The best order of 9 unequal ions on a ring

9 classical particles move on a circle of radius 1: 5 of kind A (charge q = 2), 3 of kind B (charge q = 3) and 1 of kind C (charge q = 9). A pair at chord distance r adds qq′/r. Find the order in the ground state, and enclose its energy E₀.

Bounds, including the cost of other orders, are rounded outwards (lower ones down, upper ones up), and the closest rival's energy down and its slack up. Percentages come from the printed bounds.

Clusters first. Each pair is best off diametrically opposite, which gives AA 10 × 2, AB 15 × 3, AC 5 × 9, BB 3 × 4.5, BC 3 × 13.5. So E₀ ≥ 164. The sum of a triple's three such pair energies has the minimum (certified as below) AAA 6.928 (×10), AAB 9.206 (×30), AAC 22.265 (×10), ABB 12.079 (×15), ABC 28.524 (×15), BBB 15.588 (×1), BBC 35.587 (×3). Each pair lies in 7 triples, and dividing the total by 7 gives E₀ ≥ 185.64. The 126 clusters of 4, divided by 21, give 202.85. The 126 clusters of 5, divided by 35, give 217.30.

In a fixed cyclic order a pair's angle θ stays between 0 and 2π, and with r = 2 sin(θ/2) its energy has a second derivative of at least (1/8)qq′. Under shifts δ with Σqδ = 0, the pairs' Taylor terms ½ × (1/8)qq′(δ − δ′)² add up to (7/4)Σqδ², as Σq = 28. So trial angles with net torques G (per radian) bound their whole order by E ≥ E_trial − Σ (1/7)G²/q. Take AABABBAAC at 0, 31.9, 67.4, 102.7, 138, 178.4, 214.1, 246, 303 degrees. For each later particle, a row gives the distance, the pair energy and the torque on that particle, each calculated from the angles.
A₁ | 0.55, 7.27806, 12.7327 | 1.11, 5.40692, 4.0537 | 1.562, 2.5609, 1.024 | 1.867, 3.21343, 0.6168 | 2, 3.00029, 0.0209 | 1.912, 2.09194, −0.3208 | 1.677, 2.38473, −0.7743 | 0.954, 18.86165, −17.3694
A₂ | 0.61, 9.84044, 15.3708 | 1.159, 3.45255, 2.4291 | 1.598, 3.75394, 1.4118 | 1.915, 3.13293, 0.4715 | 2, 2.00037, −0.0192 | 1.912, 2.09194, −0.3208 | 1.401, 12.85188, −6.5505
B₃ | 0.606, 9.89441, 15.5485 | 1.156, 7.78739, 5.4993 | 1.648, 5.46033, 1.8764 | 1.916, 3.13129, 0.4682 | 2, 3.00022, 0.0183 | 1.769, 15.26146, −4.0232
A₄ | 0.606, 9.89441, 15.5485 | 1.227, 4.88921, 3.1459 | 1.652, 2.42102, 0.8258 | 1.898, 2.10715, 0.3495 | 1.969, 9.14309, −0.8184
B₅ | 0.691, 13.03221, 17.7103 | 1.233, 4.86737, 3.1094 | 1.618, 3.7082, 1.3471 | 1.983, 13.61649, 0.8963
B₆ | 0.613, 9.7871, 15.196 | 1.113, 5.39282, 4.0278 | 1.771, 15.24746, 4.0025
A₇ | 0.55, 7.27806, 12.7327 | 1.401, 12.85188, 6.5505
A₈ | 0.954, 18.86165, 17.3694
particle | G | slack
A₁ | 0.0164 | 1.92×10⁻⁵
A₂ | −0.06 | 0.000257
B₃ | 0.037 | 6.52×10⁻⁵
A₄ | −0.0497 | 0.000176
B₅ | 0.0133 | 8.42×10⁻⁶
B₆ | −0.0013 | 8.05×10⁻⁸
A₇ | −0.0238 | 4.05×10⁻⁵
A₈ | 0.0109 | 8.49×10⁻⁶
C₉ | 0.0572 | 5.19×10⁻⁵
The rows' pair energies sum to 44.79792 + 37.12405 + 44.5351 + 28.45488 + 35.22427 + 30.42738 + 20.12994 + 18.86165. The minimum for AABABBAAC is therefore in [259.55456, 259.55519].

trial for AABABBAAC | lower | upper | gap/E₀
equal spacing | 159 | 268 | 42%
equilibrium rounded to 5° | 255.0 | 260.0 | 1.9%
equilibrium rounded to 1° | 259.35 | 259.57 | 0.085%
equilibrium rounded to 0.1° | 259.55456 | 259.55519 | 0.00024%
Measured from the final upper bound, the cluster bounds leave 37%, 28%, 22% and 16%.

The closest rival, AAABBBAAC, taken at 0, 31.6, 62.2, 97.4, 137.9, 178.5, 214.2, 246.2, 303.2, has the torques 0.018, −0.026, 0.035, 0.063, −0.048, −0.044, 0.098, −0.07, −0.025, so it can't go below its energy less its slack, 259.5855 − 0.0016 = 259.5839. Certifying all 28 orders (up to rotation and reflection) at their equilibria, in interval arithmetic, took 0.06 s. The table has the lowest 14 and the highest two.
rank | order | spacings, each to the nearest degree | E, at least
1 | AABABBAAC | 32, 36, 35, 35, 40, 36, 32, 57, 57 | 259.55514
2 | AAABBBAAC | 32, 31, 35, 40, 41, 36, 32, 57, 57 | 259.5854
3 | AABABABAC | 32, 36, 35, 35, 35, 36, 37, 57, 57 | 259.5859
4 | AAABBABAC | 32, 31, 35, 40, 35, 36, 37, 57, 57 | 259.6105
5 | AABACAABB | 30, 35, 37, 57, 57, 32, 36, 40, 35 | 259.6282
6 | AAABABBAC | 32, 31, 35, 35, 35, 41, 37, 58, 57 | 259.6338
7 | AABAABBAC | 32, 35, 35, 30, 35, 41, 37, 58, 57 | 259.6516
8 | AABABACAB | 30, 35, 35, 36, 37, 57, 57, 37, 35 | 259.661
9 | AAAABBBAC | 31, 30, 30, 35, 40, 41, 37, 58, 57 | 259.692
10 | AAABACABB | 30, 30, 35, 37, 57, 58, 37, 41, 35 | 259.737
11 | AABABAABC | 32, 35, 35, 35, 35, 31, 36, 64, 57 | 259.833
12 | AAABABABC | 32, 31, 35, 35, 35, 36, 37, 64, 57 | 259.836
13 | AAABBAABC | 32, 31, 35, 40, 35, 31, 36, 64, 57 | 259.855
14 | AABAABABC | 32, 35, 35, 30, 35, 36, 37, 64, 57 | 259.857
27 | AAAABABCB | 30, 30, 30, 35, 35, 36, 64, 64, 36 | 260.209
28 | AAAAABBCB | 30, 30, 30, 30, 35, 42, 64, 64, 36 | 260.327
The first equilibrium's energy is at most 259.55515. So 259.55514 ≤ E₀ ≤ 259.55515, and the ground state is AABABBAAC. Any inequivalent order costs at least 0.030 more, about 0.012% of E₀.